Two electrons in a quartic double well, in one dimension

Two electrons (ħ = m = 1) move in the continuum on the whole line, in the potential v(x) = 0.1x⁴ − 0.6x². They have the softened Coulomb repulsion w(r) = 1/√(r² + 0.0625). E is the lowest singlet, and E′ the lowest triplet.

Bounds, including those on v, orbital energies and Onsager's cost, are rounded outwards (lower ones down, upper ones up). Gaps come from the printed numbers.

Cutting the line at ±5 with Neumann conditions can only lower E, and v ≥ 47.500 outside. With one or two electrons out there, their repulsion dropped and the rest bounded as below, the energy is at least −0.322 + 47.500 = 47.178 or 2 × 47.500 = 95.000. So a lower bound for |x| < 5 holds on the whole line, up to 47.178.

Inside the cuts, orbitals 1 to 3 have energies of at least −0.322, −0.120, 0.766. Dropping w gives E ≥ −2 × 0.322 = −0.644.

Onsager: w is positive definite, so the two electrons with countercharges 0.5 and 0.5 at −1.5 and 1.5 have energy ≥ 0, self-terms included. In place of their repulsion, v gains 0.5w(|x + 1.5|) + 0.5w(|x − 1.5|), at a cost of ½(2 + 0.5² + 0.5²)w(0) + 0.25w(3) ≤ 5.084. The new levels inside the cuts give E ≥ 2 × 0.789 − 5.084 = −3.506, worse than dropping w.

A preliminary trial state gives E ≤ −0.06. Bazley's inequality w ≥ P[P(w + c)⁻¹P]⁻¹P − c holds for any projection P and shift c > 0. If P keeps the orbital products with energy under the cutoff −0.06 + c, all others stay at or above −0.06, and a finite matrix gives the bound. For the orbitals (1,1) alone, ⟨w⟩ ≈ 1.140 would become 1/0.6736 − 0.7 ≈ 0.785 at c = 0.7. The cutoff 0.64 keeps (1,1), (1,2), (1,3) and (2,2), where 1/(w + 0.7) ≈ [[0.674, 0, −0.074, −0.215], [0, 0.487, 0, 0], [−0.074, 0, 0.611, 0.151], [−0.215, 0, 0.151, 0.701]]. From unrounded entries and orbital energies, H becomes [[0.3055, 0, 0.0799, 0.4871], [0, 0.9123, 0, 0], [0.0799, 0, 1.4762, −0.3492], [0.4871, 0, −0.3492, 0.7115]], which gives −0.065. The best trial state's main configurations in the first eight orbitals have these uncertified weights.
orbitals | energy | in that matrix's lowest state | in the best trial state
(1,1) | −2 × 0.322 = −0.644 | 0.6362 | 0.6183
(2,2) | −2 × 0.120 = −0.240 | 0.3341 | 0.3487
(1,3) | −0.322 + 0.766 = 0.444 | 0.0297 | 0.0319
(3,3) | 2 × 0.766 = 1.532 | left out | 0.0009
all others | – | under 0.0005 | 0.0002

Rayleigh–Ritz with walls at ±5 gives upper bounds, and gaps are relative to w's effect, 0.582.
c | cutoff | Neumann states | lower | upper | gap | time
0.7 | 0.64 | 4 | −0.0648 | −0.0587 | 1.0% | 70 ms
3 | 2.94 | 11 | −0.0625 | −0.0611 | 0.24% | 70 ms
10 | 9.94 | 38 | −0.06197 | −0.06177 | 0.034% | 80 ms
30 | 29.94 | 147 | −0.061900 | −0.061883 | 0.0029% | 0.13 s
At the fixed cutoff 9.94, c = 0.5 gives −0.062707, c = 5 gives −0.062092, c = 10 gives −0.061962 and c = 11 gives only the omitted states' 9.94 − 11 = −1.06. Altogether −0.061900 ≤ E ≤ −0.061883.

The same method encloses the other state.
state | bound without w (inside the cuts) | main orbitals and weight | lower | upper | minus E
lowest triplet | −0.442 | (1,2), 98% | −0.0463630 | −0.0463560 | [0.0155200, 0.0155440]

Other repulsions give:
w | E | E′ − E
0.1/√(r² + 0.0625) | [−0.54121, −0.54119] | [0.14204, 0.14207]
0.25/√(r² + 0.0625) | [−0.42475, −0.42472] | [0.08696, 0.08700]
0.5/√(r² + 0.0625) | [−0.28208, −0.28205] | [0.04404, 0.04409]
1.5/√(r² + 0.0625) | [0.13042, 0.13044] | [0.00670, 0.00674]